A relativistic kinetic energy with a quadratic-plus-quartic potential in three dimensions

(a) A particle in three dimensions has H = √(p² + M²) + V with M = 0 and V = r⁴/2 + r² (ħ = c = 1). Enclose its lowest energy E₀ with angular momentum ℓ = 1.
(b) As in (a), with ℓ = 2.

Bounds are rounded outwards (lower ones down, upper ones up), and Kato's constant is rounded down. Gaps and percentages come from the rounded numbers as printed.

(a) Writing ψ = rYf(r), with Y a spherical harmonic, makes f a radial function in 5 dimensions, on which |p| acts as it does there. As e^(−t|p|) preserves positivity, Barta's |p| ≥ (|p|φ)/φ holds for φ > 0. On the Poisson kernel b(b² + r²)^(−3), and on its integral over b, |p| acts as −∂/∂b.

Kato's inequality has the constant π/2 > 25/16 here, so |p| ≥ (25/16)/r. With U = V + (25/16)/r,
  r(U − 27/10) = r⁵/2 + r³ − 27r/10 + 25/16 = r(r − 2/3)²(r²/2 + 2r/3 + 5/3) + (52/27)(r − 9/10)² + 7r/270 + 1/400 ≥ 0
so E₀ ≥ 27/10 = 2.7.

φ = (1 + r²)^(−2) gives |p| ≥ 4/(1 + r²). With U = V + 4/(1 + r²),
  (r² + 1)(U − 131/40) = r⁶/2 + 3r⁴/2 − 91r²/40 + 29/40 = (1/2)r²(r² − 1/2)² + 2(r² − 3/5)² + 1/200 ≥ 0
so E₀ ≥ 131/40 = 3.275.

φ = (1 + r²)^(−3) gives |p| ≥ (5 − r²)/(1 + r²). With U = V + (5 − r²)/(1 + r²),
  (r² + 1)(U − 69/20) = r⁶/2 + 3r⁴/2 − 69r²/20 + 31/20 = (r² − 4/5)²(r²/2 + 157/80) + (27/80)(r² − 14/15)² ≥ 0
so E₀ ≥ 69/20 = 3.45.

Upper bound. The state f = e^(−a²r²/2) has ⟨H⟩ = 8a/(3√π) + 35/(8a⁴) + 5/(2a²). That is least near a = 1.88, and a = 2 gives E₀ ≤ 16/(3√π) + 35/128 + 5/8 < 3.908.

So 3.450 ≤ E₀ ≤ 3.908, a gap of 12% of the height above M + min V (3.89). Numerically (uncertified) E₀ ≈ 3.8853. On the same scale the lower bounds 2.700, 3.275 and 3.450 miss it by 30%, 16% and 11%, and the upper by 0.58%.

(b) Writing ψ = r²Yf(r), with Y a spherical harmonic, makes f a radial function in 7 dimensions, on which |p| acts as it does there. On the Poisson kernel b(b² + r²)^(−4), and on its integral over b, |p| acts as −∂/∂b.

Kato's inequality has the constant 8/π > 5/2 here, so |p| ≥ (5/2)/r. With U = V + (5/2)/r,
  r(U − 39/10) = r⁵/2 + r³ − 39r/10 + 5/2 = r(r − 9/10)²(r²/2 + 9r/10 + 443/200) + (1629/500)(r − 7/8)² + 147r/20000 + 179/32000 ≥ 0
so E₀ ≥ 39/10 = 3.9.

φ = (1 + r²)^(−3) gives |p| ≥ 6/(1 + r²). With U = V + 6/(1 + r²),
  (r² + 1)(U − 89/20) = r⁶/2 + 3r⁴/2 − 69r²/20 + 31/20 = (r² − 4/5)²(r²/2 + 157/80) + (27/80)(r² − 14/15)² ≥ 0
so E₀ ≥ 89/20 = 4.45.

φ = (25/16 + r²)^(−4) gives |p| ≥ (35/4 − 4r²/5)/(25/16 + r²). With U = V + (35/4 − 4r²/5)/(25/16 + r²),
  (16r² + 25)(U − 91/20) = 8r⁶ + 57r⁴/2 − 303r²/5 + 105/4 = 8r²(r² − 3/4)² + (81/2)(r² − 217/270)² + 161/1800 ≥ 0
so E₀ ≥ 91/20 = 4.55.

Upper bound. The state f = e^(−a²r²/2) has ⟨H⟩ = 16a/(5√π) + 63/(8a⁴) + 7/(2a²). That is least near a = 2.01, and a = 2 gives E₀ ≤ 32/(5√π) + 63/128 + 7/8 < 4.98.

So 4.55 ≤ E₀ ≤ 4.98, a gap of 8.6% of the height above M + min V (4.98). Numerically (uncertified) E₀ ≈ 4.977. On the same scale the lower bounds 3.90, 4.45 and 4.55 miss it by 22%, 11% and 8.6%, and the upper by under 0.1%.